19 free fermions in a polyomino of 13 squares

· · A · ·
· B C D E
F G H I ·
J K L M ·

A to M are unit squares. Spinless fermions fill the lowest 19 levels λₙ of the continuum −∇² in their union, which has hard walls. Bound each level and the total energy. Which level is sin πx sin πy?

Bounds are rounded outwards (lower ones down, upper ones up). Gaps and percentages come from the printed bounds.

With area 13, the Li–Yau bound on the sum is 2π×19²/13 ≥ 174.4. Cutting the region into rectangles, and freeing each side that isn't entirely wall, lowers every level. A rectangle's levels are π² times the sum of (half-waves/length)² along x and y:

piece | size | hard on | levels/π²
A | 1×1 | left, right, top | 1 + (1/2)² = 5/4; too high: 1 + (3/2)² = 13/4
BC | 2×1 | left | (1/4)² + 0 = 1/16; (3/4)² + 0 = 9/16; (1/4)² + 1 = 17/16; (3/4)² + 1 = 25/16; (5/4)² + 0 = 25/16; too high: (5/4)² + 1 = 41/16
DE | 2×1 | right, top | (1/4)² + (1/2)² = 5/16; (3/4)² + (1/2)² = 13/16; (5/4)² + (1/2)² = 29/16; too high: (1/4)² + (3/2)² = 37/16
FGHIJKLM | 4×2 | left, right, bottom | (1/4)² + (1/4)² = 1/8; (1/2)² + (1/4)² = 5/16; (1/4)² + (3/4)² = 5/8; (3/4)² + (1/4)² = 5/8; (1/2)² + (3/4)² = 13/16; 1 + (1/4)² = 17/16; (3/4)² + (3/4)² = 9/8; 1 + (3/4)² = 25/16; (1/4)² + (5/4)² = 13/8; (5/4)² + (1/4)² = 13/8; (1/2)² + (5/4)² = 29/16; too high: (3/4)² + (5/4)² = 17/8

Hard partitions raise every level:

piece | size | levels/π²
A, E | 1×1 | 1 + 1 = 2; too high: 1 + 2² = 5
BCDGHIKLM | 3×3 | (1/3)² + (1/3)² = 2/9; (1/3)² + (2/3)² = 5/9; (2/3)² + (1/3)² = 5/9; (2/3)² + (2/3)² = 8/9; (1/3)² + 1 = 10/9; 1 + (1/3)² = 10/9; (2/3)² + 1 = 13/9; 1 + (2/3)² = 13/9; (1/3)² + (4/3)² = 17/9; (4/3)² + (1/3)² = 17/9; 1 + 1 = 2; (2/3)² + (4/3)² = 20/9; (4/3)² + (2/3)² = 20/9; 1 + (4/3)² = 25/9; (4/3)² + 1 = 25/9; too high: (1/3)² + (5/3)² = 26/9
FJ | 1×2 | 1 + (1/2)² = 5/4; 1 + 1 = 2; too high: 1 + (3/2)² = 13/4

Crouzeix–Raviart levels μₙ on triangles of diameter at most h give 1/λₙ ≤ 1/μₙ + (0.1893h)² (Liu). This proves λ₂₁ ≥ 26, which lets the Lehmann–Goerisch method turn 20 piecewise polynomial Ritz functions into lower bounds. Level by level, there are four lower bounds and two upper ones:

n | ≥ cut | ≥ enclosing 5×4 box | ≥ Liu | ≥ Lehmann | ≤ Ritz | ≤ partitioned
1 | 0.61 | 1.01 | 1.85 | 1.8703 | 1.8704 | 2.20
2 | 1.23 | 2.19 | 3.94 | 3.9752 | 3.9753 | 5.49
3 | 3.08 | 2.86 | 5.04 | 5.0893 | 5.0894 | 5.49
4 | 3.08 | 4.04 | 6.52 | 6.5802 | 6.5803 | 8.78
5 | 5.55 | 4.16 | 8.46 | 8.5575 | 8.5577 | 10.97
6 | 6.16 | 5.94 | 9.20 | 9.3432 | 9.3434 | 10.97
7 | 6.16 | 6.02 | 10.25 | 10.3801 | 10.3802 | 12.34
8 | 8.01 | 6.93 | 12.00 | 12.1370 | 12.1371 | 14.26
9 | 8.01 | 7.13 | 12.43 | 12.6030 | 12.6031 | 14.26
10 | 10.48 | 8.78 | 13.99 | 14.1959 | 14.1961 | 18.65
11 | 10.48 | 9.10 | 14.33 | 14.5573 | 14.5575 | 18.65
12 | 11.10 | 10.26 | 16.03 | 16.2898 | 16.2900 | 19.74
13 | 12.33 | 10.48 | 17.02 | 17.2752 | 17.2757 | 19.74
14 | 15.42 | 11.44 | 18.47 | 18.7654 | 18.7660 | 19.74
15 | 15.42 | 11.86 | 19.35 | 19.7391 | 19.7393 | 19.74
16 | 15.42 | 12.33 | 19.85 | 20.2761 | 20.2770 | 21.94
17 | 16.03 | 13.42 | 20.90 | 21.3025 | 21.3038 | 21.94
18 | 16.03 | 14.82 | 23.62 | 24.1529 | 24.1651 | 27.42
19 | 17.88 | 15.42 | 23.77 | 24.3044 | 24.3119 | 27.42

Below, bracketing sums the cut and partitioned columns, and the finer Liu row and the last row sum theirs. The other rows are separate runs. Rows with a polynomial degree use Lehmann–Goerisch and Ritz, on meshes that are plain or graded towards the re-entrant corners. Liu's totals are compared with the last upper bound.

method | size | total ≥ | total ≤ | gap/upper | time
bracketing | 4 and 4 pieces | 182 | 300 | 39% | –
Liu, h = 0.50 | 294 edges | 207.8 | – | 21% | 50 ms
Liu, h = 0.13 | 4920 edges | 257.0 | – | 1.7% | 0.8 s
degree 2 | 87 functions | no bound, as Ritz value 20 is 29.13 | 288.3 | – | 9 ms
degree 3 | 208 functions | 247 | 264 | 6.4% | 30 ms
degree 3, graded | 616 functions | 252.4 | 262.5 | 3.8% | 70 ms
degree 5, graded | 2926 functions | 261.394 | 261.420 | 0.0099% | 0.2 s

The function sin πx sin πy vanishes on every grid line, so 2π² = 19.739… is an exact level. Only the enclosure of λ₁₅ contains it, so it is that level, and simple. It has 13 nodal domains, where Courant's theorem allows 15.